The monomer–dimer gas on a two-dimensional net with coordination 3, 4 and 5

The infinite net has sites A, B and C in each cell (r₁,r₂). The bonds are A–B, A–C, A–C(−1,0), B–B(0,1), B–C, C–C(0,1) and their translates, where a bare letter means cell 0. Dimers cover bonds, no two sharing a site, with activity z = 1/4. Bound the pressure p = lim (ln Z)/N per site.

Bounds are rounded outwards (lower ones down, upper ones up). Gaps and percentages come from the printed numbers.

By Heilmann–Lieb the matching polynomial's roots are real, with squares x ≤ 4(5 − 1) = 16. So p is the mean of g(x) = ½ ln(1 + (1/4)x), whose derivatives alternate in sign. By Godsil, ⟨xᵏ⟩ counts closed walks of length 2k on the tree of self-avoiding paths.

From A, the paths of 1, 2, … steps number 3, 11, 34, 98, 271, and the closed walks of 2, 4, … steps 3, 3² + 3 + 2×4 = 20, 3³ + 2×3×11 + 3² + 2×4² + 34 = 168, then 1568 and 15514.
From B, the paths of 1, 2, … steps number 4, 12, 36, 106, 302, and the closed walks of 2, 4, … steps 4, 4² + 2 + 2×3 + 4 = 28, 4³ + 2×4×12 + 2² + 2×3² + 4² + 36 = 234, then 2144 and 20778.
From C, the paths of 1, 2, … steps number 5, 15, 42, 120, 341, and the closed walks of 2, 4, … steps 5, 5² + 2×2 + 3 + 2×4 = 40, 5³ + 2×5×15 + 2×2² + 3² + 2×4² + 42 = 366, then 3576 and 36330.
With one ring of 3 bonds per cell, the mean first departs from that on the tree of all non-reversing paths at k = 3: 258 − 6×1/3 = 256.

For k = 0, 1, …, the moments mₖ = ⟨xᵏ⟩ begin 1, 4, 88/3, 256, 7288/3, 72622/3, 747016/3, 2619096. The means of (16 − x)xᵏ begin 12, 104/3, 640/3, 5000/3, 14662, 138312.

A Gauss, Radau or Lobatto rule replaces the spectrum by a few weighted nodes with the same moments up to order K, fixing none, one or both ends of x's range as nodes. The others are the roots of a polynomial that is orthogonal under the weight which vanishes at those ends. The rule integrates a Hermite interpolant of g, whose remainder has one sign, so rules with a node at 0 give lower bounds and the others upper bounds.
K = 1: Lobatto gives (3/4) g(0) + (1/4) g(16), so p ≥ 0.201.
   Gauss gives g(4), so p ≤ 0.347.
K = 2: Radau gives (5/11) g(0) + (6/11) g(22/3), so p ≥ 0.284.
   Radau gives (54/59) g(26/9) + (5/59) g(16) ≈ 0.249 + 0.068, so p ≤ 0.317.
K = 3: Lobatto gives (191/480) g(0) + 0.57214 g(80/13) + (23/768) g(16) ≈ 0 + 0.26649 + 0.02410, so p ≥ 0.2905.
   Gauss, from the roots of 15x² − 156x + 184, gives 0.6561 g((78 − 2√831)/15) + 0.343897 g((78 + 2√831)/15) ≈ 0.09579 + 0.20324, so p ≤ 0.2991.
K = 4: Radau, from the roots of 2x² − 27x + 70, gives (31/105) g(0) + (128/273) g(7/2) + (46/195) g(10) ≈ 0 + 0.14737 + 0.14776, so p ≥ 0.2951.
   Radau, from the roots of 382x² − 3545x + 3450, gives 0.60234 g(1.1047) + 0.3870 g(8.175) + 0.01068 g(16) ≈ 0.07345 + 0.21538 + 0.00859, so p ≤ 0.2975.
K = 5: Lobatto, from the roots of 6900x² − 85909x + 196940, gives 0.2720 g(0) + 0.450964 g(3.02964) + 0.273404 g(9.42094) + 0.003626 g(16) ≈ 0 + 0.127136 + 0.165481 + 0.002918, so p ≥ 0.29553.
   Gauss, from the roots of 2852x³ − 46857x² + 186712x − 102488, gives 0.4722 g(0.6511) + 0.35262 g(5.2348) + 0.17514 g(10.544) ≈ 0.03561 + 0.14752 + 0.11304, so p ≤ 0.29617.
K = 6: Radau, from the roots of 102488x³ − 1996308x² + 10928053x − 14619722, gives 0.2209 g(0) + 0.3740 g(1.983) + 0.26927 g(6.6055) + 0.1358767 g(10.88990) ≈ 0 + 0.075291 + 0.131280 + 0.089297, so p ≥ 0.29586.
   Radau, from the roots of 2571304x³ − 39650364x² + 144254399x − 68965126, gives 0.4423633 g(0.5616188) + 0.3518776 g(4.701972) + 0.2045270 g(10.15674) + 0.0012321 g(16) ≈ 0.0290596 + 0.1367494 + 0.1292505 + 0.0009915, so p ≤ 0.29606.

Gaps are relative to the last row's midpoint, p ≈ 0.296, and some odd K are skipped.
K | p ≥ | p ≤ | gap/p
6 | 0.29586 | 0.29606 | 0.068%
7 | 0.295902 | 0.295956 | 0.018%
8 | 0.295930 | 0.295947 | 0.0057%
10 | 0.2959363 | 0.2959378 | 0.00051%
12 | 0.29593681 | 0.29593695 | 4.7×10⁻⁵%
These rules and 15 exact moments took 2 s. The Mayer series begins 1/2 − 11/24 + 2/3 − 911/768 ≈ −0.4779, with growing terms from the second on. At K = 8, knowing only x ≤ 32 gives p ≤ 0.295951, and having no ceiling p ≤ 0.295956, which multiply the gap by 1.2 and 1.5.

The covered share of the sites is ρ = ⟨zx/(1 + zx)⟩. Its derivatives in x alternate too, and the rules without the top node are Padé approximants. These are the first few.
ρ ≤ 4z/(1 + 4z) = 0.5000
ρ ≥ 12z/(3 + 22z) ≥ 0.3529
ρ ≤ (60z + 184z²)/(15 + 156z + 184z²) ≤ 0.4046
ρ ≥ (24z + 148z²)/(6 + 81z + 210z²) ≥ 0.3873
ρ ≤ (34224z + 311308z² + 307464z³)/(8556 + 140571z + 560136z² + 307464z³) ≤ 0.3930
K = 12 gives 0.3915351 ≤ ρ ≤ 0.3915369. The Bethe approximation, which ignores rings, gives p ≈ 0.29640, and that lies 0.16% of p above the upper bound.